A particle in a floor plan of nine rectangles

· · A B C
· · D E ·
F G H · ·
I · · · ·

The columns are 2, 3, 4, 1 and 2 wide, and the rows, from the top, 1, 2, 3 and 2 high. Bound the lowest eigenvalue λ of the continuum −∇² in the lettered region, with ψ = 0 on its walls. How is the kinetic energy shared between the directions?

Bounds, including the ranges in percent, are rounded outwards (lower ones down, upper ones up). Gaps and those ranges come from the printed bounds.

Enlarging the region lowers λ, so the enclosing 12×8 box gives λ ≥ π²(1/144 + 1/64) ≥ 0.2227. Rounding it into a disc of the same area 48 also lowers it (Faber–Krahn), so λ ≥ 2.4048²π/48 ≥ 0.3785. Along a wall-to-wall chord of length ℓ, the kinetic energy is at least π²/ℓ² per unit probability. Summed over the axis-parallel chords through a point, 1/ℓ² is 1/81 + 1/36 = 13/324 in H; 1/49 + 1/36 = 85/1764 in A; 1/81 + 1/25 = 106/2025 in F; 1/36 + 1/25 = 61/900 in D; 1/81 + 1/9 = 10/81 in G; 1/49 + 1/9 = 58/441 in B; and no less in C, E and I. So λ ≥ 13π²/324 ≥ 0.3960.

The inscribed 4×6 rectangle ADH gives λ ≤ 13π²/144 ≤ 0.8911. A better trial state mixes the normalized ground states of three rectangles, each extended by zero: u₁ on ADH (4×6, level 0.8911), u₂ on FGH (9×3, level 1.219) and u₃ on ABDE (5×3, level 1.492). Where they overlap, (∫uᵢuⱼ, ∫∇uᵢ·∇uⱼ) is (0.312, 0.124) for u₁u₂; (0.558, 0.374) for u₁u₃. These are rounded to the safe side, and ψ = 10u₁ + 4u₂ + u₃ has ∫ψ² ≥ 153.12 and ∫|∇ψ|² ≤ 127.506, so λ ≤ 0.8328.

Hersch's method gives each shared edge its own number p, and adds p∫ψ² over that edge to the energy on one side and −p∫ψ² on the other, which changes nothing in total. Each rectangle then separates into intervals with these Robin coefficients at their ends (∞ at walls), and λ is at least the lowest rectangle's level. The table gives each interval's two coefficients and its ground state, with rounded constants and coordinates measured within the rectangle, and adds up the exact levels, each rounded down.

rectangle | x ends: ground state | y ends: ground state | level ≥
A | (∞, 0.61): sin(0.593x) | (−0.89, ∞): sin(0.568(1−y)) | 0.351 + 0.322 = 0.673
B | (−0.61, 3.03): sin(0.560(1−x) + 0.18) | (−0.87, ∞): sin(0.616(1−y)) | 0.313 + 0.380 = 0.693
C | (−3.03, ∞): sinh(3.03(2−x)) | (∞, ∞): sin(πy) | −9.181 + 9.869 = 0.688
D | (∞, 1.18): sin(0.658x) | (−0.05, 0.89): sin(0.485(2−y) + 0.50) | 0.433 + 0.234 = 0.667
E | (−1.18, ∞): sinh(0.748(1−x)) | (∞, 0.87): sin(1.12y) | −0.560 + 1.246 = 0.686
F | (∞, −0.54): sinh(0.247x) | (1.35, ∞): sin(0.858(3−y)) | −0.061 + 0.736 = 0.675
G | (0.54, −0.65): cosh(0.652x + 1.2) | (∞, ∞): sin(πy/3) | −0.426 + 1.096 = 0.670
H | (0.65, ∞): sin(0.599(4−x)) | (∞, 0.05): sin(0.554y) | 0.359 + 0.306 = 0.665
I | (∞, ∞): sin(πx/2) | (∞, −1.35): sinh(1.34y) | 2.467 − 1.789 = 0.678

Hence λ ≥ 0.665, set by H. Subdividing tightens this. Each row below uses the optimal p on its grid for the lower bound, and Rayleigh–Ritz with piecewise biquadratic functions for the upper one. Graded parts grow as 1:3:5:… from both ends.

parts per side | numbers p | functions | lower | upper | gap/upper | time
1 | 9 | 19 | 0.667 | 0.758 | 12% | 8 ms
2 equal | 54 | 109 | 0.698 | 0.748 | 6.7% | 20 ms
4 equal | 252 | 505 | 0.719 | 0.743 | 3.2% | 40 ms
8 equal | 1080 | 2161 | 0.729 | 0.741 | 1.6% | 0.1 s
8 graded | 1080 | 2161 | 0.7343 | 0.7394 | 0.69% | 0.1 s
16 graded | 4464 | 8929 | 0.7377 | 0.7393 | 0.22% | 0.6 s

The certificate's 0.665 closes 78% of the gap between the chords' 0.3960 and the upper bound 0.7393.

Let T be the ground state's kinetic energy along the x axis. Multiplying that term by t is the same as dividing lengths along the axis by √t, and the new level is at most 0.7393 + (t − 1)T.

t | lower | upper | hence
0.25 | 0.40812 | 0.40870 | T ≤ 0.442
0.64 | 0.5888 | 0.5904 | T ≤ 0.419
0.81 | 0.6607 | 0.6628 | T ≤ 0.414
1.21 | 0.8156 | 0.8187 | T ≥ 0.363
1.44 | 0.8956 | 0.8991 | T ≥ 0.355
4 | 1.4441 | 1.4479 | T ≥ 0.234

With 0.7377 ≤ λ ≤ 0.7393, T is 49% to 57% of λ along x (the best trial state has 52.9%).